O(3) quantum rotors on the honeycomb lattice

Each site of the infinite honeycomb lattice has a unit vector n with 3 components, whose squared angular momentum L² has levels l(l + 1). A site has 3 neighbours.
H = ½ Σ L_i² − ¼ Σ_⟨ij⟩ n_i·n_j.
Bound the ground-state energy per site, e.

Bounds are rounded outwards (lower ones down, upper ones up). Gaps come from the printed bounds.

Write the coupling as −(3/8)n·γn, where the matrix γ has 1/3 on bonds. Then −1 ≤ γ ≤ 1, and dropping L² gives e ≥ −3/8. Next give each bond the share |γ_ij| of its ends' kinetic energy. Its ground state is rotation invariant, and there it is |γ_ij| times the pendulum L² − ¾ cos θ, with cos θ = n_i·n_j, which is tridiagonal on the zonal harmonics C_l, since cos θ C_l = ((l + 1)C_(l+1) + l C_(l−1))/(2l + 1). Its off-diagonal entries are negative, so putting any positive numbers in place of the C_l bounds it by the least ratio of a row's value to its C_l. Successive ratios C_l/C_(l−1) = 0.121, 0.0494, 0.0276, 1, 1, … give at least −0.09084. The shares add up to ½ per site, so e ≥ −0.0455.

Completing a square gives L_i² ≥ div F_i − F_i² for any tangent field F_i. For a matrix B = b(γ), let F_i be the part of (Bn)_i tangent to the sphere, and s = n_i·(Bn)_i. Then L_i² ≥ 2(B_ii − s) + s² − (Bn)_i², and s² − 2s ≥ −1. What is left of H is a quadratic form in unit vectors, which its extreme eigenvalue bounds, so
e ≥ tr b − 1/2 − ½ max(b² + ¾γ),
with the trace taken per site and the maximum over −1 ≤ γ ≤ 1. Closed walks give tr γ² = 3/3² = 1/3, tr γ⁴ = 15/3⁴ and tr γ⁶ = 93/3⁶, while tr γ = tr γ³ = tr γ⁵ = 0.
b = 1.103 − 0.34γ has tr b = 1.103 and b² + ¾γ = 1.216609 − 0.00004γ + 0.1156γ² ≤ 1.3323, so e ≥ −0.0632.
b = 1.09 − 0.357γ − 0.067γ² has tr b ≈ 1.06767 and b² + ¾γ = 1.1881 − 0.02826γ − 0.018611γ² + 0.047838γ³ + 0.004489γ⁴ ≤ 1.1938, so e ≥ −0.0293.
b = 1.077 − 0.348γ − 0.066γ² − 0.023γ³ has tr b = 1.055 and b² + ¾γ = 1.159929 + 0.000408γ − 0.02106γ² − 0.003606γ³ + 0.020364γ⁴ + 0.003036γ⁵ + 0.000529γ⁶ ≤ 1.16, so e ≥ −0.0250.
The spherical model's b = √(1.139 − ¾γ) has tr b ≥ 1.04621 by Gauss quadrature, so e ≥ −0.0233.

From above, independent rotors with |ψ|² = exp(κ cos θ) have ⟨cos θ⟩ = m(κ) = coth κ − 1/κ and energy ¼κm − (3/8)m². No κ that was tried goes below 0. Let h = ¾γn. The Jastrow state |ψ|² = exp(½β Σ n·h) has, by parts, the energy (¼β − ½)⟨n·h⟩. Take β = 0.97. Given the neighbours, n·h has the mean |h|m(β|h|). As m(x)/x falls, |h| ≤ 3/4, and ⟨h²⟩ ≥ 3/16 by Griffiths' inequality, ⟨n·h⟩ ≥ ¼m(0.7275) ≥ 0.05858, and e ≤ −0.0150. If |ψ|² is the distribution of the directions of correlated Gaussian vectors, the bound is only −0.0112.

The table collects the lower bounds, by the degree of b. Gaps to −0.0150 are relative to the best trial state's |e|, 0.0150.
method | e ≥ | gap | seconds
single bonds | −0.0455 | 203% | –
degree 1 | −0.0632 | 321% | 0.006
degree 2 | −0.0293 | 95% | 0.01
degree 3 | −0.0250 | 67% | 0.01
degree 5 | −0.0234 | 56% | 0.02
degree 8 | −0.0233 | 55% | 0.03
square root | −0.0233 | 55% | 0.1
So −0.0233 ≤ e ≤ −0.0150. Second-order perturbation theory gives −(3/2 × 1/16)/6 ≈ −0.0156, which isn't excluded. Spin waves give −3/8 + 0.818 ≈ 0.44, above a trial state.

With N components, the coupling scaled as N(N − 1), and the better lower bound's gap relative to the size of the upper bound:
N | factor | e ≥ (bonds) | e ≥ (square root) | e ≤ | state | gap
2 | 1/3 | −0.0153 | −0.0104 | −0.0050 | Jastrow | 108%
5 | 10/3 | −0.1515 | −0.0648 | −0.0499 | Jastrow | 30%
9 | 12 | −0.541 | −0.211 | −0.179 | Jastrow | 18%
16 | 40 | −1.799 | −0.665 | −0.594 | Jastrow | 12%
32 | 496/3 | −7.379 | −2.658 | −2.496 | Gaussian | 6.5%